Lowest level of an octomino with repulsive walls

A · · ·
B C D ·
E F G H

In the union of these 8 unit squares, a particle has the energy ∫|∇ψ|² + ∮αψ², so that ∂ψ/∂n + αψ = 0 on the boundary. Here α = 0.5 on every wall. Bound the lowest eigenvalue λ, in the continuum. Where is the coarse lower bound's slack?

Bounds are rounded outwards (lower ones down, upper ones up). Gaps come from the printed bounds.

A constant ψ gives λ ≤ (0.5×14)/8 = 7/8. Along a straight run of squares, the energy per unit probability is at least the lowest level of an interval with the same length and end coefficients.

direction | runs | length | α at the ends | level ≥
along x | A | 1 | 0.5, 0.5 | 0.9219
along x | BCD | 3 | 0.5, 0.5 | 0.2644
along x | EFGH | 4 | 0.5, 0.5 | 0.1850
along y | ABE | 3 | 0.5, 0.5 | 0.2644
along y | CF, DG | 2 | 0.5, 0.5 | 0.4267
along y | H | 1 | 0.5, 0.5 | 0.9219

No square's two runs are cheaper than E's, so slicing gives λ ≥ 0.4494.

From above, try a piecewise bilinear ψ with these corner values:

 9  8  ·  ·  ·
13 15 16 12  ·
15 20 20 14  8
12 16 16 12  8

Summed over A to H, ∫|∇ψ|² = (192 + 156 + 124 + 208 + 196 + 96 + 208 + 160)/6 = 670/3 and ∫ψ² = (4650 + 9006 + 11404 + 8752 + 9028 + 11712 + 8752 + 4048)/36 = 16838/9. The integral of ψ² is 6772/3 where α = 0.5. So λ ≤ 6084/8419 ≤ 0.7227.

Hersch's method gives each shared edge its own number p, and adds p∫ψ² over that edge to the energy on one side and −p∫ψ² on the other, which changes nothing in total. Each square then separates into intervals with these Robin coefficients at their ends (α at walls), and λ is at least the lowest square's level. The table gives each interval's two coefficients and its ground state, with rounded constants and coordinates measured within the square, and adds up the exact levels, each rounded down.

square | x ends: ground state | y ends: ground state | level ≥
A | (0.5, 0.5): cos(0.960x − 0.48) | (−0.489, 0.5): sinh(0.482(1−y) + 2.0) | 0.9219 − 0.2327 = 0.6892
B | (0.5, −0.132): cos(0.518x − 0.77) | (0.001, 0.489): cos(0.648y − 0.0015) | 0.2684 + 0.4199 = 0.6883
C | (0.132, 0.135): cos(0.511x − 0.25) | (0.001, 0.5): cos(0.654y − 0.0015) | 0.2611 + 0.4279 = 0.6890
D | (−0.135, 0.5): cos(0.515x + 0.26) | (−0.002, 0.5): cos(0.652y + 0.0031) | 0.2647 + 0.4244 = 0.6891
E | (0.5, −0.136): cos(0.513x − 0.77) | (0.5, −0.001): cos(0.652y − 0.65) | 0.2634 + 0.4256 = 0.6890
F | (0.136, 0.133): cos(0.513x − 0.26) | (0.5, −0.001): cos(0.652y − 0.65) | 0.2630 + 0.4256 = 0.6886
G | (−0.133, 0.489): cos(0.510x + 0.26) | (0.5, 0.002): cos(0.655y − 0.65) | 0.2596 + 0.4290 = 0.6886
H | (−0.489, 0.5): sinh(0.482(1−x) + 2.0) | (0.5, 0.5): cos(0.960y − 0.48) | −0.2327 + 0.9219 = 0.6892

Hence λ ≥ 0.6883, set by B. Subdividing tightens this. Each row below uses the optimal p on its grid for the lower bound, and Rayleigh–Ritz with piecewise biquadratic functions for the upper one. Graded parts grow as 1:3:5:… from both ends.

parts per side | numbers p | functions | lower | upper | gap/upper | time
1 | 9 | 47 | 0.6888 | 0.6918 | 0.43% | 5 ms
2 equal | 50 | 157 | 0.6901 | 0.6915 | 0.20% | 10 ms
4 graded | 228 | 569 | 0.69088 | 0.69124 | 0.052% | 20 ms
8 graded | 968 | 2161 | 0.691111 | 0.691204 | 0.013% | 60 ms
16 graded | 3984 | 8417 | 0.691175 | 0.691199 | 0.0035% | 0.4 s

With undivided squares, the best p makes all 8 levels equal, and their Lagrange multipliers act as probabilities. On the best trial state the 8 inequalities have a total slack of 0.691199 − 0.6888 ≈ 0.0024. The shares, uncertified, are:

square | multiplier | trial probability | slack
F | 17.4% | 17.4% | 0.2%
C | 17.4% | 17.2% | 3.7%
B | 13.3% | 13.4% | 21.0%
G | 13.3% | 13.4% | 11.7%
E | 13.2% | 13.3% | 0.1%
D | 13.3% | 13.1% | 1.8%
A | 6.2% | 6.3% | 39.8%
H | 5.9% | 5.9% | 21.7%